Replacing an exponential by a rational function for a Gaussian well in two dimensions

(a) A particle in two dimensions has H = −∇² + V with V = r² − 80e^(−r²) (ħ²/2m = 1). E₀ is its lowest energy. Enclose E₀ using only rational arithmetic for the lower bound.
(b) E₀ is its lowest energy with angular momentum ℓ = 1. The rest is as in (a).
(c) E₀ is its lowest energy with angular momentum ℓ = 2. The rest is as in (a).

Bounds are rounded outwards (lower ones down, upper ones up). Gaps and percentages come from the rounded numbers as printed.

(a) The ground state has no node, so work among radial states. Here ∇²ψ = ψ″ + ψ′/r, with weight r.

For real W(r), integrating ‖ψ′ + Wψ‖² by parts gives H = A†A + U, with A = d/dr + W and U = V + div W − W², where div W = W′ + W/r (it is enough to treat ψ that vanish near r = 0). As A†A ≥ 0, E₀ ≥ inf U, and a number lies under U if the difference can be written with no negative term. Cutting the series of e^(r²) makes the well deeper, so V may be replaced by a rational function under it.

With V ≥ r² − 80/(1 + r²) and W = 16r/(r² + 2),
  div W − W² = −64(2r + 1)(2r − 1)/(r² + 2)²
  (r² + 1)(r² + 2)²(U + 64) = r⁸ + 69r⁶ − 8r⁴ + 4r² = 4r²(r² − 1)² + r⁸ + 65r⁶ ≥ 0
so E₀ ≥ −64.

With V ≥ r² − 80/(1 + r² + r⁴/2) and W = 17r/(r² + 2),
  div W − W² = −17(17r² − 4)/(r² + 2)²
  (r² + 2)²(r⁴ + 2r² + 2)(U + 952/15) = r¹⁰ + 1042r⁸/15 + 529r⁶/5 + 3518r⁴/15 − 878r²/15 + 56/15 = (192721/840)(r² − 56/439)² + r¹⁰ + 1042r⁸/15 + 529r⁶/5 + 1429r⁴/280 ≥ 0
so E₀ ≥ −952/15 > −63.467.

Upper bound. With the true V, ψ = e^(−ar²/2) has ⟨H⟩ = a + 1/a − 80(a/(a + 1)), least near a = 8.01. For a = 8, E₀ ≤ 8 + 1/8 − 80(8/9) = −4535/72 < −62.986.

So −63.467 ≤ E₀ ≤ −62.986, a gap of 6.0% of the kinetic energy (7.99). Numerically (uncertified) E₀ ≈ −62.9998. On the same scale the lower bounds −64.000 and −63.467 miss it by 13% and 5.8%, and the upper by 0.17%.

(b) Writing ψ = re^(iθ)f(r) makes f a radial function in 4 dimensions, with ∇²f = f″ + 3f′/r and weight r³.

For real W(r), integrating ‖f′ + Wf‖² by parts gives H = A†A + U, with A = d/dr + W and U = V + div W − W², where div W = W′ + 3W/r (it is enough to treat f that vanish near r = 0).

With V ≥ r² − 80/(1 + r²) and W = 31r/(2(r² + 2)),
  div W − W² = −31(27r² − 16)/(4(r² + 2)²)
  (r² + 1)(r² + 2)²(U + 399/8) = r⁸ + 439r⁶/8 − 255r⁴/8 − 9r²/4 + 7/2 = (r² − 1/2)²(r⁴ + 47r² + 14) + 71r⁶/8 + 7r⁴/8 ≥ 0
so E₀ ≥ −399/8 = −49.875.

With V ≥ r² − 80/(1 + r² + r⁴/2) and W = 17r/(r² + 2),
  div W − W² = −17(15r² − 8)/(r² + 2)²
  (r² + 2)²(r⁴ + 2r² + 2)(U + 48) = r¹⁰ + 54r⁸ + 47r⁶ + 154r⁴ − 102r² + 16 = r²(r² − 1/3)²(r⁴ + 164r²/3 + 250/3) + (5494/27)(r² − 751/2747)² + 58702/74169 ≥ 0
so E₀ ≥ −48.

With V ≥ r² − 80/(1 + r² + r⁴/2 + r⁶/6) and W = 17r/(r² + 2),
  div W − W² = −17(15r² − 8)/(r² + 2)²
  (r² + 2)²(r⁶ + 3r⁴ + 6r² + 6)(U + 239/5) = r¹² + 274r¹⁰/5 + 508r⁸/5 + 2323r⁶/5 + 2268r⁴/5 − 1578r²/5 + 216/5 = (r² − 1/4)²(r⁸ + 553r⁶/10 + 192r⁴/5 + 480r² + 3456/5) + 7263r⁸/80 + 11r⁶/32 ≥ 0
so E₀ ≥ −239/5 = −47.8.

Upper bound. With the true V, f = e^(−ar²/2) has ⟨H⟩ = 2a + 2/a − 80(a/(a + 1))², least near a = 7.48. For a = 15/2, E₀ ≤ 15 + 4/15 − 80(15/17)² < −47.017.

So −47.800 ≤ E₀ ≤ −47.017, a gap of 5.3% of the kinetic energy (14.9). Numerically (uncertified) E₀ ≈ −47.0622. On the same scale the lower bounds −49.875, −48.000 and −47.800 miss it by 19%, 6.3% and 5.0%, and the upper by 0.30%.

(c) Writing ψ = r²e^(2iθ)f(r) makes f a radial function in 6 dimensions, with ∇²f = f″ + 5f′/r and weight r⁵.

For real W(r), integrating ‖f′ + Wf‖² by parts gives H = A†A + U, with A = d/dr + W and U = V + div W − W², where div W = W′ + 5W/r (it is enough to treat f that vanish near r = 0).

With V ≥ r² − 80/(1 + r²) and W = 15r/(r² + 2),
  div W − W² = −15(11r² − 12)/(r² + 2)²
  (r² + 1)(r² + 2)²(U + 301/8) = r⁸ + 341r⁶/8 − 391r⁴/8 + 21/2 = (r² − 3/4)²(r⁴ + 353r²/8 + 67/4) + 39r²/128 + 69/64 ≥ 0
so E₀ ≥ −301/8 > −37.63.

With V ≥ r² − 80/(1 + r² + r⁴/2) and W = 33r/(2(r² + 2)),
  div W − W² = −33(25r² − 24)/(4(r² + 2)²)
  (r² + 2)²(r⁴ + 2r² + 2)(U + 135/4) = r¹⁰ + 159r⁸/4 + 41r⁶/4 + 114r⁴ − 217r²/2 + 26 = (47089/416)(r² − 104/217)² + r¹⁰ + 159r⁸/4 + 41r⁶/4 + 335r⁴/416 ≥ 0
so E₀ ≥ −135/4 = −33.75.

With V ≥ r² − 80/(1 + r² + r⁴/2 + r⁶/6) and W = 33r/(2(r² + 2)),
  div W − W² = −33(25r² − 24)/(4(r² + 2)²)
  (r² + 2)²(r⁶ + 3r⁴ + 6r² + 6)(U + 100/3) = r¹² + 121r¹⁰/3 + 589r⁸/12 + 4255r⁶/12 + 649r⁴/2 − 691r²/2 + 68 = (r² − 1/3)²(r⁸ + 41r⁶ + 2747r⁴/36 + 43297r²/108 + 15742/27) + (1/4)(r² − 3)² + 143r²/972 + 941/972 ≥ 0
so E₀ ≥ −100/3 > −33.34.

Upper bound. With the true V, f = e^(−ar²/2) has ⟨H⟩ = 3a + 3/a − 80(a/(a + 1))³, least near a = 6.89. For a = 7, E₀ ≤ 21 + 3/7 − 80(7/8)³ = −7205/224 < −32.16.

So −33.34 ≤ E₀ ≤ −32.16, a gap of 5.8% of the kinetic energy (20.5). Numerically (uncertified) E₀ ≈ −32.269. On the same scale the lower bounds −37.63, −33.75 and −33.34 miss it by 26%, 7.2% and 5.2%, and the upper by 0.53%.